Moment hierarchy for the spin-2 Heisenberg model on the bond-decorated quartz net

Spins 2 sit on the infinite quartz net with an extra site on every bond. Its 3D cell has nine sites (A1 to A3, B1 to B6), and B6(0,0,1) is B6 shifted by (0,0,1) cells. Each cell's twelve bonds are equivalent, with J = 1: A1–B1, A1–B2, A1–B3, A1–B6(0,0,1), A2–B1, A2–B3(1,1,0), A2–B4, A2–B5(1,0,0), A3–B2(0,1,−1), A3–B4, A3–B5, A3–B6.
H = Σ J Sᵢ·Sⱼ counts each bond once, with ħ = 1. Bound the ground-state energy per site, e.

Bounds and proved ranges are rounded outwards (lower ends down, upper ends up), and a tiny safety margin can shift even round values. Gaps and percentages come from the printed numbers.

Let c be the mean of ⟨S·S⟩ over the bonds. Then e = (4/3)c. Squares give a first bound. Their four-spin terms cancel by S×S = iS, and an unbonded pair is given its extreme S·S.
Let S be A1's spin, and L the sum over B1, B2, B3, B6(0,0,1). For U = −9S − 2L + iS×L and V = 18 + S·L,
  0 ≤ U†·U + V² = 810 + 85S·L + 10L².
On average S·L = 4c and L² ≤ 72, so 340c ≥ −1530.
Multiplying by 0.003922 gives e ≥ −6.00066 + R, with the remainder R = −0.00015 c (rounded away from zero). Since c ≤ 4, R ≥ −0.0006. So e ≥ −6.0013.

Any state bounds e from above. These repeat a unit along the given cell vectors, perhaps with commuting or disjoint gates on top, so that interval arithmetic can evaluate them on the infinite lattice.
optimized unit | repeated by | e ≤
nine unentangled spins | (1,0,0) (0,1,0) (0,0,1) | −5.3333
nine spins with 12 commuting gates exp(−iθSᶻSᶻ), one a bond, in local axes | (1,0,0) (0,1,0) (0,0,1) | −5.7958
three 6-site clusters | (1,1,−1) (1,0,0) (0,1,1) | −5.6571
three 6-site clusters joined by six 2-site gates | (1,2,0) (1,0,0) (0,0,1) | −5.8008

The matrix ⟨P†Q⟩ over any list of operators is positive semidefinite in every state. A ground state averaged over symmetries keeps its energy, so entries can be equated under translations and 12 point operations, and many vanish or coincide by spin symmetries and time reversal. Optimizing over the remaining entries, or moments, is a semidefinite program, whose dual certificate is verified in interval arithmetic. Lists are centred on A1 and B1, with 1 included, and reach is the sum of an operator's sites' distances from the centre, in bonds. For example, with A1, B1, B2 as sites 0 to 2, the matrix's real part, summed over components, includes
P \ Q | S₀ | S₁ | S₂ | iS₀×S₁ | iS₀×S₂
S₀ | 6 | c | c | −c | −c
S₁ | c | 6 | ⟨S₁·S₂⟩ | c | 0
S₂ | c | ⟨S₁·S₂⟩ | 6 | 0 | c
iS₀×S₁ | −c | c | 0 | 36 − c − ⟨(S₀·S₁)²⟩ | 6⟨S₁·S₂⟩ − Re⟨(S₀·S₁)(S₀·S₂)⟩
iS₀×S₂ | −c | 0 | c | 6⟨S₁·S₂⟩ − Re⟨(S₀·S₁)(S₀·S₂)⟩ | 36 − c − ⟨(S₀·S₂)²⟩

rung | operators added (how many at each centre) | moments | e ≥ | relative gap to −5.8008 | seconds
1 | Sᵢ to reach 1 (5+3) | 5 | −8.0001 | 38% | <0.1
2 | Sᵢ to reach 5 (69+51) | 206 | −8.0001 | 38% | 0.1
3 | Sᵢ·Sⱼ on bonds to reach 5 (20+14) | 256 | −8.0001 | 38% | 0.1
4 | Sᵢ×Sⱼ on bonds to reach 7 (32+32) | 502 | −6.0315 | 4.0% | 0.6
5 | rank-2 SᵢSⱼ on bonds to reach 5 (20+14) | 502 | −6.0315 | 4.0% | 0.5
6 | products of spins two steps apart to reach 2 (30+21) | 759 | −5.9114 | 1.9% | 0.6
7 | three-spin products to reach 3 (40+28) | 1295 | −5.8995 | 1.7% | 2
8 | Sᵢ·Sⱼ on bonds to reach 7 (32+32); Sᵢ×Sⱼ on bonds to reach 9 (68+50); rank-2 SᵢSⱼ on bonds to reach 7 (32+32); products of spins two steps apart to reach 6 (138+111); three-spin products to reach 6 (88+76) | 4432 | −5.8954 | 1.6% | 49
Rank 2 is the symmetric traceless part of the tensor product, and pairs two steps apart get all three products. Three-spin products live on connected triples, as Sᵢ(Sⱼ·Sₖ) and Sᵢ·(Sⱼ×Sₖ). The levels of a four-arm star require 4c ≥ −18, but rungs 1, 2, 3, 4 and 5 have −24.000, −24.000, −24.000, −18.095 and −18.095. Rung 6 has −17.734.

Starting from rung 7's −5.8995, each group of operators is either dropped or extended by one shell, and the extensions' gains were used to choose rung 8:
operators | e ≥ if dropped | next reach (how many) | moments | e ≥ if extended
Sᵢ | −5.9296 | 6 (99+102) | 1757 | −5.8992
Sᵢ·Sⱼ on bonds | −5.9074 | 7 (32+32) | 1418 | −5.8995
Sᵢ×Sⱼ on bonds | −6.0802 | 9 (68+50) | 1715 | −5.8988
rank-2 SᵢSⱼ on bonds | −5.8995 | 7 (32+32) | 1418 | −5.8995
products of spins two steps apart | −5.9057 | 4 (66+57) | 1673 | −5.8977
three-spin products | −5.9114 | 5 (40+52) | 1567 | −5.8985
Dropping Sᵢ×Sⱼ on bonds costs most, 0.1807 or 183% of that rung's gap. Of the extensions that were run, that of products of spins two steps apart gains most, 0.0018 or 1.8% of that rung's gap. Adding products of spins two steps apart gained 0.1201 at first, but only 0.0062 of that is lost by dropping them now.

Rung 8 raises the −6.0013 worked out above to −5.8954, with a separate certificate that isn't printed. So −5.8954 ≤ e ≤ −5.8008, which is 0.4675 to 0.5621 below the unentangled state's −5.3333. Quantum Monte Carlo on 1296 sites at temperature 1/20 gives an uncertified −5.8840 ± 0.0012, 12% of the way from the lower bound to the upper. Minimizing and maximizing a mean under rung 7 and e ≤ −5.8008 bounds it too.
symmetry-averaged mean | rung 8, uncertified | proved range
S·S on A1–A2 (2 steps) | 3.492 | 2.848 to 3.878
S·S on A1–B4 (3 steps) | −3.516 | −4.066 to −2.616
S·S on A1–B2(0,1,0) (3 steps) | −3.516 | −4.067 to −2.614
S·S on A1–A3 (4 steps) | 3.271 | 1.732 to 3.982
S·S on A1–A1(0,1,0) (4 steps) | 3.271 | ≥ 1.728